Nucleation of superconductivity at a surface in a reversing magnetic field

The linearized Ginzburg–Landau operator H = −∂²/∂x² + (−i∂/∂y − A(x))² + V(x) acts in the continuum half-plane, with ∂ψ/∂x = ½ψ at x = 0. The field B = A′ is −2 for 0 < x < 1.5 and 1 for x > 1.5, and A(0) = 0. V is 0.5 for 0 < x < 1.5, and otherwise 0. Enclose E, the bottom of the spectrum.

Bounds are rounded outwards (lower ones down, upper ones up), and the least values of G and the parabolas' minima are rounded down. Gaps come from the printed numbers.

Here A = −2x and x − 4.5 in turn. For ψ = e^(iky)f(x), the potential for f is (A − k)² + V, with lowest level E(k).

From above, take f = 9 + 16x − 4x² on 0 < x < 4.5, and 0 elsewhere.
x | ∫f² | ∫f′² | ∫Af² | ∫A²f²
0 to 1.5 | 2574/5 | 168 | −19359/20 | 74358/35
1.5 to 4.5 | 5688/5 | 336 | −2268 | 34992/7
The best k is ⟨A⟩ ≈ −1.95833, with energy 0.3050 + 4.3109 − 3.8351 + 0.1803 (the last from V and the boundary), so E ≤ 0.962.

At k = −2, for any continuous F, expanding ∫(f′ + Ff)² ≥ 0 bounds E(k) by the least of G = F′ − F² + (A + 2)² + V.
x | F | G | least
0 to 0.25 | −0.5 − 1.32x | 2.93 − 9.32x + 2.2576x² | 0.741
0.25 to 0.5 | −0.82 − 0.04x | 3.7876 − 8.0656x + 3.9984x² | 0.754
0.5 to 0.75 | −1.1 + 0.52x | 3.81 − 6.856x + 3.7296x² | 0.765
0.75 to 1 | −1.16 + 0.6x | 3.7544 − 6.608x + 3.64x² | 0.755
1 to 1.25 | −1.12 + 0.56x | 3.8056 − 6.7456x + 3.6864x² | 0.746
1.25 to 1.5 | −0.62 + 0.16x | 4.2756 − 7.8016x + 3.9744x² | 0.733
1.5 to 1.75 | −0.8 + 0.28x | 5.89 − 4.552x + 0.9216x² | 0.746
1.75 to 2 | −1.22 + 0.52x | 5.2816 − 3.7312x + 0.7296x² | 0.737
2 to 2.25 | −1.54 + 0.68x | 4.5584 − 2.9056x + 0.5376x² | 0.742
2.25 to 2.5 | −1.72 + 0.76x | 4.0516 − 2.3856x + 0.4224x² | 0.727
2.5 to 2.75 | −1.92 + 0.84x | 3.4036 − 1.7744x + 0.2944x² | 0.750
2.75 to 3 | −1.92 + 0.84x | 3.4036 − 1.7744x + 0.2944x² | 0.730
3 to 3.25 | −1.92 + 0.84x | 3.4036 − 1.7744x + 0.2944x² | 0.729
3.25 to 3.5 | −1.92 + 0.84x | 3.4036 − 1.7744x + 0.2944x² | 0.746
above 3.5 | −2.13 + 0.9x | 2.6131 − 1.166x + 0.19x² | 0.859
The boundary term has the right sign, as F(0) = −0.5 ≥ −0.5, so E(−2) ≥ 0.727, against an uncertified estimate of 0.857.

Outside −5.5 ≤ k ≤ 2.5, |A − k| ≥ 2.5 for 0 ≤ x ≤ 1.5. Any zero of A − k then has 2.5 magnetic lengths of uniform field on each side. Cut out with Neumann ends, that oscillator starts above 0.98|B|, and the potential is higher everywhere else, so E(k) ≥ 0.98. In between, E(k) − k² is a minimum of functions linear in k, so it's concave and lies above its chords. Fine step potentials bound E(k) at each node:
k | E(k) ≥ | parabola below E back to the last node (rounded) | its minimum
−5.5 | 10.413 | – | –
−2.7 | 1.148 | k² + 4.8911k + 7.0639 | 1.148 at −2.7
−2.1 | 0.863 | k² + 4.3250k + 5.5355 | 0.859 at −2.16
−2 | 0.857 | k² + 4.0400k + 4.9370 | 0.856 at −2.02
−1.9 | 0.858 | k² + 3.9100k + 4.6770 | 0.854 at −1.96
−1.6 | 0.898 | k² + 3.6333k + 4.1513 | 0.851 at −1.82
−1 | 0.985 | k² + 2.7450k + 2.7300 | 0.846 at −1.37
−0.6 | 0.998 | k² + 1.6325k + 1.6175 | 0.951 at −0.82
−0.2 | 0.999 | k² + 0.8025k + 1.1195 | 0.958 at −0.40
0.2 | 0.999 | k² + 0.9590 | 0.959 at 0.00
0.7 | 0.999 | k² − 0.9000k + 1.1390 | 0.936 at 0.45
1.2 | 0.999 | k² − 1.9000k + 1.8390 | 0.936 at 0.95
1.6 | 0.999 | k² − 2.8000k + 2.9190 | 0.959 at 1.40
2 | 0.999 | k² − 3.6000k + 4.1990 | 0.959 at 1.80
2.5 | 0.999 | k² − 4.5000k + 5.9990 | 0.936 at 2.25
The weakest stretch, −1.6 to −1, gives E ≥ 0.846.

Finite elements at k = −1.973 give E ≤ 0.85685. Adding nodes where the bound is weakest, with each E(k) bounded to five places:
nodes | weakest k | lower | gap/max abs(B) | seconds
2 | −0.91 | −11 | 5.9 | 0.5
4 | −2.20 | −0.5 | 0.68 | 0.7
7 | −1.56 | 0.66 | 0.098 | 1
11 | 2.05 | 0.797 | 0.030 | 2
16 | −1.82 | 0.8518 | 0.0025 | 3
20 | −1.97 | 0.85670 | 7.5e-5 | 4
With 20 nodes, the parabolas stay above the unrounded upper bound outside [−2.1, −1.95], so any minimizing k lies there.

At k = −1.973, ⟨x⟩ ≈ 2.24, ⟨(A − k)²⟩ ≈ 0.412 and E″ ≈ 0.82, and the regions hold 0.1925 and 0.8075 of the state (uncertified). The band dips at least 0.143 below the bulk Landau level 1.